Bosons with frustrated hopping on the Cairo pentagonal lattice at filling 1/4

Each site of the infinite Cairo pentagonal lattice holds any number of bosons, n = b†b. An A site (1/3 of all) has 4 AB bonds, and a B site has 2 AB bonds and 1 BB bond.
H = Σ_AB K_ij + 2 Σ_BB K_ij + Σ u_i, with K_ij = b_i†b_j + h.c. and u = 15n(n − 1).
Bound e, the lowest energy per site at mean density ⟨n⟩ = 1/4.

Bounds and percentage ranges are rounded outwards (lower ends down, upper ends up). Gaps and other percentages come from the printed numbers.

Anderson's bound writes H as a sum of overlapping cluster Hamiltonians h, each at least its lowest level. A chemical potential handles the density: replacing u by v = u + 4n shifts e by 1. Each h conserves N = Σ n, so small N can be diagonalized (levels at or near the minimum are rounded down, to certified floors). For the tail of large N, h is bounded by a sum of one-site floors, since ±K_ij ≤ n_i + n_j.
An AB bond, from A to B, has h = K₁₂ + ¼v₁ + ¼v₂. On |0, 2⟩, |1, 1⟩, |2, 0⟩ it is [19/2, √2, 0; √2, 2, √2; 0, √2, 19/2]. For N = 0…2 the lowest levels are 0, −0.0001, 1.5. For whole n the floor is 3.75n² − 3.75n ≥ 0 on A and 3.75n² − 3.75n ≥ 0 on B, so h ≥ 0 for all N.
A BB bond has h = 2K₁₂ + ½(v₁ + v₂). On |0, 2⟩, |1, 1⟩, |2, 0⟩ it is [19, 2√2, 0; 2√2, 4, 2√2; 0, 2√2, 19]. For N = 0…2 the lowest levels are 0, −0.0001, 3. For whole n the floor is 7.5n² − 7.5n ≥ 0 on each end, so h ≥ 0 for all N.
So e ≥ −1 + 4/3 × (−0.0001) + 1/3 × (−0.0001) ≥ −1.001.

For the star of bonds around an A site, let h be 0.99u + 2.98n at the centre, plus the mean of 2u + 1.96n + 4K over its 4 AB neighbours. For N = 0…5 the lowest levels are 0, −0.6209, −0.6203, −0.204, 0.657, 4.069. For whole n the floor is 14.85n² − 15.87n ≥ 15n − 16.02 on the centre and 7.5n² − 8.01n ≥ 15n − 16.02 on each of 4 tips, so h ≥ 15N − 80.1, which is at least 9.9 from N = 6 on.
For the star of bonds around a B site, let h be n at the centre, plus the mean of 0.005u over its 2 AB neighbours, plus n + K for its BB neighbour. For N = 0…2 the lowest levels are 0, −0.0001, −0.0001. For whole n the floor is 0 ≥ 0 on the centre, 0.0375n² − 0.0375n ≥ 0 on each of 2 tips and 0 ≥ 0 on one tip, so h ≥ 0 for all N.
The stars add up to H with u replaced by u + 2.98n, so e ≥ −0.745 + 1/3 × (−0.6209) + 2/3 × (−0.0001) ≥ −0.953.

Trial states bound e from above. The best Gutzwiller product of one-site states that was found has probabilities P(0), P(1), … ≈ 0.774, 0.225, 0.001, <0.001, … with |⟨b⟩| = 0.43 on A, and 0.739, 0.260, 0.001, <0.001, … with |⟨b⟩| = 0.46 on B; its phases are optimized over a 12-site cell. From its unrounded amplitudes, on-site energy 0.0272 and hopping −0.662 give e ≤ −0.634. Products of clusters of 2 and 1 sites, holding all the BB bonds, give −0.673. Those of 4 and 2 sites, holding 1/4 of the AB bonds and all the BB bonds, give −0.681.

In the table, a cluster's bonds first have equal weights within a class, each with its share of its ends. Then each u, n and bond gets its own weight. The chemical potential is optimized for every entry. Sectors up to the listed N (sometimes lower for a row's smaller clusters) are certified one by one. A double star is a bond and every bond that touches it. Gaps from the reweighted bounds to −0.681 are relative to T = 0.695, the size of the hopping energy in the cluster product.
clusters | sites | N ≤ | states in the largest sector | e ≥ (equal) | e ≥ (reweighted) | gap | seconds
bonds | 2, 2 | 24 | 25 | −1.001 | −1.001 | 46% | 0.4
pairs of adjacent bonds of one class + BB bonds | 3, 3, 2 | 4 | 15 | −1.001 | −1.001 | 46% | 0.1
stars | 5, 4 | 6 | 210 | −0.994 | −0.952 | 39% | 0.5
pentagons | 5 | 6 | 210 | −0.839 | −0.796 | 17% | 0.4
double stars | 7, 6 | 7 | 1716 | −0.938 | −0.916 | 34% | 6

Once averaged over the lattice's symmetries, a state has the same ⟨n⟩, ⟨u⟩ and ⟨K⟩ throughout each class, and reweighting exploits that. The optimum of the equally weighted pentagons has these uncertified averages:
part | averages | its best share of the class's u or K
α: 2 A sites of degree 2 | ⟨n⟩ = 0.12, ⟨u⟩ = 0.005 | 1.00
β: 2 B sites of degree 2 | ⟨n⟩ = 0.40, ⟨u⟩ = 0.001 | 0.97
γ: 1 B site of degree 2 | ⟨n⟩ = 0.06, ⟨u⟩ = 0.000 | 0.03
2 AB bonds α–β | ⟨K⟩ = −0.39 | 0.52
2 AB bonds α–γ | ⟨K⟩ = −0.07 | 0.48
1 BB bond β–β | ⟨K⟩ = −0.80 | 1.00
After reweighting, ⟨u⟩ = 0.011 on A sites, ⟨u⟩ = 0.000 to 0.001 on B sites, ⟨K⟩ = −0.32 on AB bonds and ⟨K⟩ = −0.56 on BB bonds. Leaving the weights of n, of u or of the bonds unoptimized gives −0.806, −0.796 or −0.797. With all weights free, also making equivalent sites agree on every P(n) up to n = 4 adds nothing visible. Thus −0.796 ≤ e ≤ −0.681, and the Gutzwiller bound is too high by 6.7% to 24% of T.

With the hopping scaled by s, using reweighted pentagons:
s | e ≥ | Gutzwiller e ≤ | its largest |⟨b⟩|
1/4 | −0.199 | −0.153 | 0.45
1/2 | −0.397 | −0.310 | 0.45
3/4 | −0.596 | −0.470 | 0.46
5/4 | −0.996 | −0.801 | 0.47
3/2 | −1.197 | −0.971 | 0.47
2 | −1.599 | −1.318 | 0.48
As e is concave in s, the true hopping energy at s = 1 is at least (−1.599 + 0.681)/1 = −0.918 and at most (−0.681 + 0.199)/0.75 < −0.642.